Quantum free energy of a sextic oscillator at T = 1/2

With ħ and Boltzmann's constant 1, H = p²/2 + V on the whole line, and V = 2x⁶ + x². Bound F = −T ln Z, where Z = tr e^(−H/T).

Bounds are rounded outwards (lower ones down, upper ones up), and the gaps between them come from the printed numbers, unless stated otherwise.

Take a Gaussian state centred at 0 with variances 2/11 in x and 7/5 in p. By Wick, ⟨x⁶⟩ ≈ 0.090158 and ⟨x²⟩ ≈ 0.181818, so ⟨H⟩ ≈ 0.700000 + 0.180316 + 0.181818 ≈ 1.06213. The variances' product is (n + ½)² = 14/55, and that Bose occupation n gives the entropy S = (n + 1)ln(n + 1) − n ln n ≈ 0.02896. Any state has ⟨H⟩ − TS ≥ F (Gibbs–Bogoliubov), so F ≤ 1.0477.

Oscillator states |n⟩ of frequency 11/4 have ⟨H⟩ ≈ 0.24042n³ + 0.36063n² + 2.2195n + 1.0496, whose lowest values are 1.050, 3.870, 8.854, 17.445, 31.085. By Peierls's inequality their Boltzmann factors sum to at most Z, so all those with n ≤ 39 together give F ≤ 1.0479.

From below, V = (5/3)x² − 4/27 + P with P = (2x² + 4/3)(x² − 1/3)² ≥ 0. Dropping P lowers every level, and leaves a harmonic well with floor −4/27 and ω² = 10/3. The floor plus T ln(2 sinh(ω/2T)), about −0.14815 + 0.89972, gives F ≥ 0.7515.

Golden–Thompson, tr e^(A+B) ≤ tr e^A e^B, puts F above its classical value: Z ≤ √(T/2π) ∫e^(−V/T). The first factor is 0.2821, and interval arithmetic puts the integral at most 1.0564, so F ≥ 0.6053. Keeping ω²x²/2 with the kinetic energy, for ω = 7/3, Mehler's kernel gives Z ≤ √(ω/(2π sinh(ω/T))) ∫exp((κx² − V)/T) with κ = ω²/2 − Tω tanh(ω/2T) ≈ 1.577. The first factor is 0.083575, and with κ unrounded the integral is at most 1.9117, so F ≥ 0.9170.

Jensen's inequality for paths about their centroid (Feynman–Hibbs) smears V with variance 1/(12T) = 1/6 into 2x⁶ + 5x⁴ + (7/2)x² + 11/36. The same formula then bounds Z from below, with an integral of at least 0.3279, so F ≤ 1.1903. Binding paths to their centroid with frequency ω = 11/4 (Feynman–Kleinert) cuts the variance to v = (T/ω²)(u coth u − 1) ≈ 0.1172, where u = ω/2T, and adds T ln(sinh u/u) − ω²v/2 ≈ 0.0774. The potential is then about 2x⁶ + 3.516x⁴ + 2.236x² + 0.2429. Unrounded, it gives an integral of at least 0.44199, so F ≤ 1.0410.

Another split, picked for its gap in a larger basis, is V = 7x² − 4 + P with P = (2x² + 4)(x² − 1)². Now keep P, and let Π project on the harmonic well's lowest states. The levels of ΠHΠ bound F from above. Replacing P by the smaller PΠ(ΠPΠ)⁻¹ΠP (Bazley–Fox) bounds it from below, and changes only finitely many harmonic levels, so the rest sum exactly. Gaps are relative to the estimated mean energy above V's minimum, Δ ≈ 1.03.
states | F ≥ | F ≤ | gap/Δ | time
2 | 0.977 | 1.138 | 16% | <0.01 s
4 | 1.002 | 1.026 | 2.3% | <0.01 s
6 | 1.0116 | 1.0154 | 0.37% | <0.01 s
8 | 1.0116 | 1.0132 | 0.16% | <0.01 s
12 | 1.012050 | 1.012138 | 0.0085% | <0.01 s
16 | 1.0120591 | 1.0120636 | 0.00044% | <0.01 s
24 | 1.0120613 | 1.0120615 | 1.9×10⁻⁵% | <0.01 s
With 12 states the first levels lie in [1.0151, 1.0153], [3.5590, 3.5593], [7.046, 7.052], [11.304, 11.314], [16.15, 16.26]. With the first split, 12 states would leave an unrounded gap of 0.26% of Δ.

These are the bounds on F over a range of temperatures, with each simple method's parameters chosen anew.
T | harmonic: F ≥ | classical: F ≥ | Mehler: F ≥ | 24 states | Gaussian: F ≤ | Peierls: F ≤ | Hibbs: F ≤ | Kleinert: F ≤
2 | −0.174 | 0.203 | 0.355 | [0.436, 0.437] | 0.566 | 0.530 | 0.453 | 0.447
1 | 0.589 | 0.640 | 0.857 | [0.937, 0.938] | 0.994 | 0.988 | 0.983 | 0.957
1/2 | 0.751 | 0.605 | 0.917 | [1.012, 1.013] | 1.048 | 1.048 | 1.191 | 1.041
1/4 | 0.769 | 0.454 | 0.894 | [1.015, 1.016] | 1.050 | 1.050 | 2.182 | 1.049
1/8 | 0.769 | 0.307 | 0.866 | [1.015, 1.016] | 1.050 | 1.050 | 10.092 | 1.050